Proving Temple's hypothesis for ¹A₁, ³B₂ and ¹B₂ in He₂H³⁺ (isosceles triangle with apex angle 120°, R = 1.25 bohr)

Two electrons move in the continuum around fixed nuclei: He(1) and He(2) are each a distance R from H, at an angle of 120°, where R = 1.25. In atomic units Ĥ = h₁ + h₂ + 1/r₁₂, with h = −∇²/2 − 2/r_He(1) − 1/r_H − 2/r_He(2). Energies omit the nuclear repulsion, 2·2/1.25 + 4/2.165 ≈ 5.048. The point group is C2v, with He(1) at (0, 1.08, −0.13), H at (0, 0, 0.50) and He(2) at (0, −1.08, −0.13). In each of the sectors ¹A₁ (totally symmetric), ³B₂ (transforming like y) and ¹B₂, the levels are E₀ ≤ E₁ ≤ …, with each multiplet counted once. How much repulsion must a bound on E₁ keep for Temple's inequality to bound E₀?

Bounds are rounded outwards (lower ones and ρ down, upper ones up). Gaps and widths come from the printed numbers, and the gaps are rounded up.

For a normalized ψ of K symmetrized correlated Gaussians, λ = ⟨Ĥ⟩ is an upper bound and r = (Ĥ − λ)ψ is the residual. If λ < ρ ≤ E₁, then (Ĥ − E₀)(Ĥ − ρ) ≥ 0, which gives Temple's E₀ ≥ λ − ‖r‖²/(ρ − λ). Even with half its kinetic energy, h is certified to stay above −6.3. So with T the electrons' kinetic energy and any s > 0, Ĥ + c ≥ (T + s)/2 for c = 12.6 + s/2. Dividing the product by Ĥ + c discounts the residual's short wavelengths, and gives the weighted bound E₀ ≥ λ − μ(ρ + c)/(ρ − λ) for a certified μ ≥ 2⟨r|(T + s)⁻¹|r⟩. Both norms are rounded up far enough to cover the rounding of λ.

The states of h below −0.61 are counted by the eigenvalues above 1 of its Birman–Schwinger kernel. Expanding that in 1950 Sturmians, with a bound on the rest, shows that eigenvalue number 30 is at most 0.979, so there are only 29: 12×a₁ + 7×b₂ + 7×b₁ + 3×a₂. Gaussian orbitals |i⟩ approximate those, and 6×a₁ + 3×b₂ + 3×b₁ + a₂ more, marked °, allow for correlation. Bounds on their residuals prove h ≥ Σ eᵢ|i⟩⟨i| − 0.61(1 − P), where P projects on all 42. These are the main ones used below, with their radius about the centre of charge, their mean inverse distance from each kind of centre (which shows where they sit) and their e:

orbital | √⟨r²⟩ | ⟨1/r_He(1)⟩ | ⟨1/r_H⟩ | e
1a₁ | 1.13 | 1.16 | 1.10 | −4.050
1b₂ | 1.32 | 1.34 | 0.79 | −3.536
2a₁ | 1.48 | 0.81 | 1.21 | −2.304
3a₁ | 1.8 | 0.72 | 0.68 | −1.858
2b₂ | 2.3 | 0.55 | 0.55 | −1.427
3b₂ | 2.9 | 0.50 | 0.42 | −1.354
6a₁ | 3.4 | 0.37 | 0.47 | −1.095
10b₂° | 2.9 | 1.14 | 0.58 | −0.169

Without repulsion a configuration has its bare energy, the sum of its e. A state with an electron outside P is only known to lie above −4.050 − 0.61 = −4.660, a ceiling on every bound from these orbitals. Bazley's projection restores part of the repulsion: by Cauchy–Schwarz, 1/r₁₂ is at least the operator that is (Q r₁₂ Q)⁻¹ on a set Q of configurations and 0 elsewhere, so that replacement lowers every level. A bound is set either by an eigenvalue of the matrix inside Q or by something left outside. Q starts from the lowest two configurations. Each later step adds the lowest one outside if that holds the bound down, and otherwise the one that gains most at that step. The first few give a certificate: with their bare energies D on a diagonal and a rounded matrix M ≥ Q r₁₂ Q, completing squares in D + M⁻¹ − x leaves as many negative ones as there are eigenvalues below x. That is done with the exact M⁻¹ and shown rounded, without terms under 0.0005, and rounding M and x can leave it a little below the table's row for the same configurations. The conclusions use each table's last row, and not these short certificates. Each table also shows how far below λ the two bounds on E₀ fall with that ρ, rounded up.

¹A₁ has 18·19/2 (a₁⊗a₁) + 10·11/2 (b₂⊗b₂) + 10·11/2 (b₁⊗b₁) + 4·5/2 (a₂⊗a₂) = 291 configurations. With K = 256 (70 s), λ = −7.3019113, ‖r‖² = 0.0648, s = 2, c = 13.6 and μ = 1.65×10⁻⁶.

added to Q | its bare energy | ρ set by | ρ | ρ − λ | Temple gap | weighted gap
nothing |  | (1b₂)² | −7.072 | 0.2299113 | 0.282 | 0.0000469
(1a₁)² | −4.050 − 4.050 = −8.100 | (1b₂)² | −7.072 | 0.2299113 | 0.282 | 0.0000469
(1b₂)² | −3.536 − 3.536 = −7.072 | 1a₁ 2a₁ | −6.354 | 0.9479113 | 0.0684 | 0.0000127
1a₁ 2a₁ | −4.050 − 2.304 = −6.354 | Q's matrix | −6.348 | 0.9539113 | 0.0680 | 0.0000126
1b₂ 3b₂ | −3.536 − 1.354 = −4.890 | Q's matrix | −6.336 | 0.9659113 | 0.0671 | 0.0000125
(2a₁)² | −2.304 − 2.304 = −4.608 | Q's matrix | −6.327 | 0.9749113 | 0.0665 | 0.0000124
1b₂ 10b₂° | −3.536 − 0.169 = −3.705 | Q's matrix | −6.320 | 0.9819113 | 0.0660 | 0.0000123
all 291 |  | Q's matrix | −6.237 | 1.0649113 | 0.0609 | 0.0000115

Dropping the repulsion already gives ρ > λ. For the first three, with x = −6.349:

rows of M | rows of M⁻¹, to four decimals | diagonal of D + M⁻¹ − x
1.445  −0.486  0.138 | 0.7686  0.2224  −0.0182 | −0.9824
−0.486  1.651  −0.348 | 0.2224  0.6996  0.1349 | −0.0234
0.138  −0.348  1.577 | −0.0182  0.1349  0.6655 | 0.6605

The quadratic form is about −0.982(v₁ − 0.226v₂ + 0.019v₃)² + 0.661(v₃ + 0.198v₂)² + 0.0011v₂². Outside Q nothing is below 1a₁ 3a₁ at −5.908, so E₁ ≥ −6.349, against the table's −6.348.

³B₂ has 18·10 (a₁⊗b₂) + 10·4 (b₁⊗a₂) = 220 configurations. With K = 256 (67 s), λ = −7.05113815, ‖r‖² = 0.0654, s = 2, c = 13.6 and μ = 9.26×10⁻⁷.

added to Q | its bare energy | ρ set by | ρ | ρ − λ | Temple gap | weighted gap
nothing |  | 1b₂ 2a₁ | −5.840 | 1.21113815 | 0.0540 | 0.00000594
1a₁ 1b₂ | −4.050 − 3.536 = −7.586 | 1b₂ 2a₁ | −5.840 | 1.21113815 | 0.0540 | 0.00000594
1b₂ 2a₁ | −3.536 − 2.304 = −5.840 | 1a₁ 2b₂ | −5.477 | 1.57413815 | 0.0416 | 0.00000478
1a₁ 2b₂ | −4.050 − 1.427 = −5.477 | 1a₁ 3b₂ | −5.404 | 1.64713815 | 0.0398 | 0.00000461
1a₁ 3b₂ | −4.050 − 1.354 = −5.404 | 1b₂ 3a₁ | −5.394 | 1.65713815 | 0.0395 | 0.00000459
1b₂ 3a₁ | −3.536 − 1.858 = −5.394 | Q's matrix | −5.322 | 1.72913815 | 0.0379 | 0.00000444
2a₁ 3b₂ | −2.304 − 1.354 = −3.658 | Q's matrix | −5.315 | 1.73613815 | 0.0377 | 0.00000442
all 220 |  | Q's matrix | −5.275 | 1.77613815 | 0.0369 | 0.00000435

Dropping the repulsion already gives ρ > λ. For the first three, with x = −5.323:

rows of M | rows of M⁻¹, to four decimals | diagonal of D + M⁻¹ − x
2.054  −0.290  −0.057 | 0.4978  0.0742  0.0162 | −1.7652
−0.290  1.976  −0.141 | 0.0742  0.5193  0.0323 | 0.0023
−0.057  −0.141  2.397 | 0.0162  0.0323  0.4195 | 0.2655

The quadratic form is about −1.765(v₁ − 0.042v₂ − 0.009v₃)² + 0.266(v₃ + 0.124v₂)² + 0.0013v₂². Outside Q nothing is below 1a₁ 3b₂ at −5.404, so E₁ ≥ −5.404.

¹B₂ has 18·10 (a₁⊗b₂) + 10·4 (b₁⊗a₂) = 220 configurations. With K = 256 (64 s), λ = −6.4637820, ‖r‖² = 0.0711, s = 2, c = 13.6 and μ = 2.44×10⁻⁶.

added to Q | its bare energy | ρ set by | ρ | ρ − λ | Temple gap | weighted gap
nothing |  | 1b₂ 2a₁ | −5.840 | 0.6237820 | 0.114 | 0.0000304
1a₁ 1b₂ | −4.050 − 3.536 = −7.586 | 1b₂ 2a₁ | −5.840 | 0.6237820 | 0.114 | 0.0000304
1b₂ 2a₁ | −3.536 − 2.304 = −5.840 | 1a₁ 2b₂ | −5.477 | 0.9867820 | 0.0721 | 0.0000201
1a₁ 2b₂ | −4.050 − 1.427 = −5.477 | 1a₁ 3b₂ | −5.404 | 1.0597820 | 0.0671 | 0.0000189
1a₁ 3b₂ | −4.050 − 1.354 = −5.404 | 1b₂ 3a₁ | −5.394 | 1.0697820 | 0.0665 | 0.0000188
1b₂ 3a₁ | −3.536 − 1.858 = −5.394 | Q's matrix | −5.251 | 1.2127820 | 0.0587 | 0.0000168
1b₂ 6a₁ | −3.536 − 1.095 = −4.631 | Q's matrix | −5.244 | 1.2197820 | 0.0583 | 0.0000168
all 220 |  | Q's matrix | −5.209 | 1.2547820 | 0.0567 | 0.0000164

Dropping the repulsion already gives ρ > λ. For the first three, with x = −5.246:

rows of M | rows of M⁻¹, to four decimals | diagonal of D + M⁻¹ − x
1.083  −0.202  −0.043 | 0.9467  0.1183  0.0319 | −1.3933
−0.202  1.696  −0.294 | 0.1183  0.6174  0.0789 | 0.0234
−0.043  −0.294  2.366 | 0.0319  0.0789  0.4330 | 0.2020

The quadratic form is about −1.393(v₁ − 0.085v₂ − 0.023v₃)² + 0.203(v₃ + 0.402v₂)² + 0.0006v₂². Outside Q nothing is below 1a₁ 3b₂ at −5.404, so E₁ ≥ −5.404.

Below, E₀ is enclosed by λ and the smallest gap. Separate Ritz calculations bound E₁ from above. The width of E₀'s enclosure is given relative to the ionization energy (the ion's ground energy, from a separate trial function, less this level's upper bound: −4.046 + 7.301 = 3.255 for ¹A₁, −4.046 + 7.051 = 3.005 for ³B₂, −4.046 + 6.463 = 2.417 for ¹B₂).

sector | leading configurations of E₀ → E₁ (uncertified) | E₀ | width | E₁ | E₁ − E₀
¹A₁ | (1a₁)² (91%) → (1b₂)² (82%) | [−7.3019228, −7.3019113] | 0.00035% | [−6.237, −6.184] | [1.064, 1.118]
³B₂ | 1a₁ 1b₂ (99%) → 1b₂ 2a₁ (95%) | [−7.05114250, −7.05113815] | 0.00014% | [−5.275, −5.258] | [1.776, 1.794]
¹B₂ | 1a₁ 1b₂ (95%) → 1b₂ 2a₁ (63%) | [−6.4637984, −6.4637820] | 0.00068% | [−5.209, −5.188] | [1.254, 1.276]

The second Ritz value of ψ's Gaussians, −5.248 in ³B₂ and −5.124 in ¹B₂, is above E₁ and would be a false ρ. The lowest triplet is ³B₂, as the same methods give ³A₁ ≥ −5.758, ³B₁ ≥ −5.514 and ³A₂ ≥ −5.057.